Temple's bound with a proved gap for a 16-site piece of the square lattice in the Hubbard model

The sites, with one orbital each, lie on a square grid:

 1   2   3   4   5   6
 7   8       9  10
11  12  13  14
    15  16

The 20 nearest-neighbour bonds are 1–2–3–4–5–6, 7–8, 9–10, 11–12–13–14, 15–16, 1–7, 2–8, 4–9, 5–10, 7–11, 8–12, 9–14, 12–15 and 13–16. The Hamiltonian is H = −Σ tᵢⱼhᵢⱼ + U Σ nᵢ↑nᵢ↓, where hᵢⱼ = Σσ (c†ᵢσ cⱼσ + h.c.) hops along a bond. The hopping tᵢⱼ is 0.5 on the diagonals 1–8, 2–7, 3–8, 3–9, 4–10, 5–9, 6–10, 7–12, 8–11, 8–13, 9–13, 10–14, 11–15, 12–16, 13–15 and 14–16, and 1 on the other bonds, with U = 3.

With three electrons and total spin 1/2, this finite lattice model has 1,360 multiplets, with energies E₀ ≤ E₁ ≤ …. We bound E₀ from both sides, using only products of the Hamiltonian with vectors.

Bounds are rounded outwards: lower ones (including Temple's ρ) down, and upper ones (the mean energies) up. Differences and percentages come from the printed numbers.

Temple's inequality says that a state with mean energy m and variance σ² gives E₀ ≥ m − σ²/(ρ − m), provided that m < ρ ≤ E₁. It follows from ⟨(H − E₀)(H − ρ)⟩ ≥ 0. A Ritz value for E₁ is an upper bound, so it can't serve as ρ. But the repulsion is positive, so no level Eⱼ falls as U grows, and at U = 0 all are known. The one-electron levels are −3.774, −3.016, −2.409, −1.223, −0.729, −0.477, 0.076, 0.539, 0.646, 0.981, 1.232, 1.406, 1.534, 1.617, 1.773 and 1.822. Listing their occupations from the lowest up, the free doublets begin:

level | occupations | energy
E₀ | 21 | −10.564
E₁ | 201 | −9.957
E₂ | 12 | −9.806
E₃–E₄ | 111 | −9.199
E₅ | 2001 | −8.771

So ρ = −9.957 is valid at U = 3. The trial states are Lanczos vectors grown from the free ground doublet, which has Σ⟨nᵢ↑nᵢ↓⟩ = 0.0024 + 2×0.0044 + 0.0019 + 0.0046 + 0.0028 + 0.0001 + 0.0147 + 0.0285 + 0.0113 + 0.0040 + 0.0083 + 0.0320 + 0.0125 + 0.0034 + 0.0030 = 0.1383, and so m ≈ −10.564 + 3×0.1383. The tridiagonal matrix begins with −10.15, 0.45, −4.43, −3.41, −2.49 on its diagonal and 1.04, 2.51, 2.62, 2.96 beside it. Lehmann's bound is Temple's for the vector of the same Krylov space that makes it highest. Widths are shares of the 0.116 that m gains in all.

Lanczos steps | m ≥ E₀ | σ² | ρ − m | Temple | width | Lehmann | width
0 | −10.148 | 1.07 | 0.191 | −15.8 | 4872% | −15.8 | 4872%
1 | −10.248 | 0.0587 | 0.291 | −10.45 | 174% | −10.44 | 166%
2 | −10.2601 | 0.01454 | 0.3031 | −10.309 | 42% | −10.298 | 33%
3 | −10.2627 | 0.00413 | 0.3057 | −10.277 | 12% | −10.2725 | 8.4%
4 | −10.2634 | 0.00125 | 0.3064 | −10.2675 | 3.5% | −10.2663 | 2.5%
6 | −10.26374 | 0.000450 | 0.30674 | −10.2653 | 1.3% | −10.26439 | 0.56%
8 | −10.263869 | 0.000101 | 0.306869 | −10.26420 | 0.29% | −10.26402 | 0.13%
10 | −10.2638927 | 0.0000241 | 0.3068927 | −10.263972 | 0.068% | −10.263927 | 0.030%
12 | −10.2638991 | 0.0000049 | 0.3068991 | −10.263916 | 0.015% | −10.263908 | 0.0077%

Taking E₀ ≈ −10.2638991, after one step the upper bound is off by 0.016 and Temple's by 0.19. The inequality allows the admixed states to sit at ρ, 0.307 above E₀, while their typical excitation energy σ²/(m − E₀) is 0.0587/0.016 ≈ 3.7. The numerical E₁ ≈ −9.622 in place of ρ would narrow Temple's last bracket by a factor of 2.09. Temple's last bound is −10.263916, and Lehmann's best gives −10.263908 ≤ E₀ ≤ −10.2638991. This doublet is nondegenerate, with the next at least 0.3068991 higher.